Hydrogen in a lens-shaped cavity and an electric field

Hard paraboloids keep an electron to r + z < 3 and r − z < 8, with H = −½∇² − 1/r − 0.05z, in atomic units. Enclose E, the lowest level with L_z = 1, in the 3D continuum.

Bounds are rounded outwards (lower ones down, upper ones up), as are the least and greatest ratios before they are added. Gaps come from the printed numbers.

The cavity runs from z = −4 to 1.5, so the free atom gives E ≥ −0.125 − 0.075.

With ξ = r + z, η = r − z and ψ = (x + iy) f(ξ)g(η), r(H − ε)ψ/ψ = α(ξ) + β(η) − 1, where
  αf = −ξf″ − 2f′ + (−0.0125ξ² − ½εξ)f,
  βg = −ηg″ − 2g′ + (0.0125η² − ½εη)g.
For positive f and g that vanish at the wall, min α + min β ≥ 1 proves E ≥ ε, and max α + max β ≤ 1 proves E ≤ ε, since (H − ε)ψ/ψ then has one sign (Barta). Put ξ = 3t in f and η = 8t in g, with derivatives in t from now on. When a quotient's numerator and denominator are expanded in t^j(1 − t)^(n − j), it is a weighted mean of the ratios of their coefficients.

At ε = 0.39:
  6αf = −2t f″ − 4f′ − (3.51t + 0.675t²)f, and a finite α needs f″(1) = −2f′(1),
  f = (1 − t)(29 − 15t − t² + t³) = 29 − 44t + 14t² + 2t³ − t⁴,
  α = (176 − 93.79t − 6.925t² + 13.635t³ − 2.835t⁴ − 0.675t⁵)/[6(29 − 15t − t² + t³)],
  with ratios 176/174 ≈ 1.0115, 786.21/780 ≈ 1.0080, 1377.915/1374 ≈ 1.0028, 1190.12/1188 ≈ 1.0018, 508.5/504 ≈ 1.0089, 85.41/84 ≈ 1.0168.
  βg = −0.125t g″ − 0.25g′ − (1.56t − 0.8t²)g, and a finite β needs g″(1) = −2g′(1),
  g = (1 − t)(5 + 4t − 6t² − t³ + 3t⁴ − t⁵) = 5 − t − 10t² + 5t³ + 4t⁴ − 4t⁵ + t⁶,
  β = (0.25 − 0.05t − 1.99t² + 2.81t³ + 2.01t⁴ − 5.48t⁵ + 3.96t⁶ − 0.8t⁷)/(5 + 4t − 6t² − t³ + 3t⁴ − t⁵),
  with ratios 0.25/5 ≈ 0.0500, 1.7/39 ≈ 0.0436, 2.96/123 ≈ 0.0241, 0.86/204 ≈ 0.0042, 1.1/194 ≈ 0.0057, 2.01/107 ≈ 0.0188, 1.77/32 ≈ 0.0553, 0.71/4 ≈ 0.1775.
Since 1.001 + 0.004 > 1, E ≥ 0.39.

At ε = 0.42:
  12αf = −4t f″ − 8f′ − (7.56t + 1.35t²)f,
  f = (1 − t)(43 − 21t − 3t² + 2t³) = 43 − 64t + 18t² + 5t³ − 2t⁴,
  α = (512 − 245.08t − 59.29t² + 51.03t³ − 11.07t⁴ − 2.7t⁵)/[12(43 − 21t − 3t² + 2t³)],
  with ratios 512/516 ≈ 0.99225, 2314.92/2328 ≈ 0.99438, 4080.39/4116 ≈ 0.99135, 3522.68/3564 ≈ 0.98841, 1492.8/1512 ≈ 0.98730, 244.89/252 ≈ 0.97179.
  βg = −0.125t g″ − 0.25g′ − (1.68t − 0.8t²)g,
  g = (1 − t)(7 + 7t − 9t² − 2t³ + 4t⁴ − t⁵) = 7 − 16t² + 7t³ + 6t⁴ − 5t⁵ + t⁶,
  β = (0.24t − 4.66t² + 7.22t³ + 1.41t⁴ − 8.32t⁵ + 4.88t⁶ − 0.8t⁷)/(7 + 7t − 9t² − 2t³ + 4t⁴ − t⁵),
  with ratios 0/7 ≈ 0.00000, 0.24/56 ≈ 0.00429, −3.22/180 ≈ −0.01789, −12.48/303 ≈ −0.04119, −11.51/291 ≈ −0.03955, −3.77/161 ≈ −0.02342, −0.51/48 ≈ −0.01063, −0.03/6 ≈ −0.00500.
Since 0.9944 + 0.0043 < 1, E ≤ 0.42.

Polynomials fitted to flatten α and β do better, and are checked exactly. Numerical solutions guide the fits and each ε. The ranges are taken at ε ≈ E, and gaps are relative to the rise 0.531 above the free level. Degree 2 gave no enclosure.
degree | range of α | range of β | lower | upper | relative gap | seconds
3 | 0.088 | 0.34 | 0.35 | 0.66 | 0.58 | 0.1
4 | 0.0012 | 0.034 | 0.397 | 0.416 | 0.036 | 0.09
6 | 1.6e-5 | 0.0015 | 0.40572 | 0.40645 | 0.0014 | 0.08
8 | 1.0e-7 | 6.3e-5 | 0.406065 | 0.406097 | 6.0e-5 | 0.1
11 | 1.0e-12 | 6.4e-8 | 0.406081124 | 0.406081156 | 6.0e-8 | 0.1
α and β approach the separation constants 0.9985 and 0.0015 (uncertified).

Varying the coefficient of z:
coefficient of z | lower | upper
0.05 | 0.26757 | 0.26758
0 | 0.33917 | 0.33918
−0.05 | 0.40608 | 0.40609
−0.1 | 0.46821 | 0.46822
E is concave in that coefficient, so at −0.05 the chords give −1.339 ≤ ⟨z⟩ ≤ −1.242.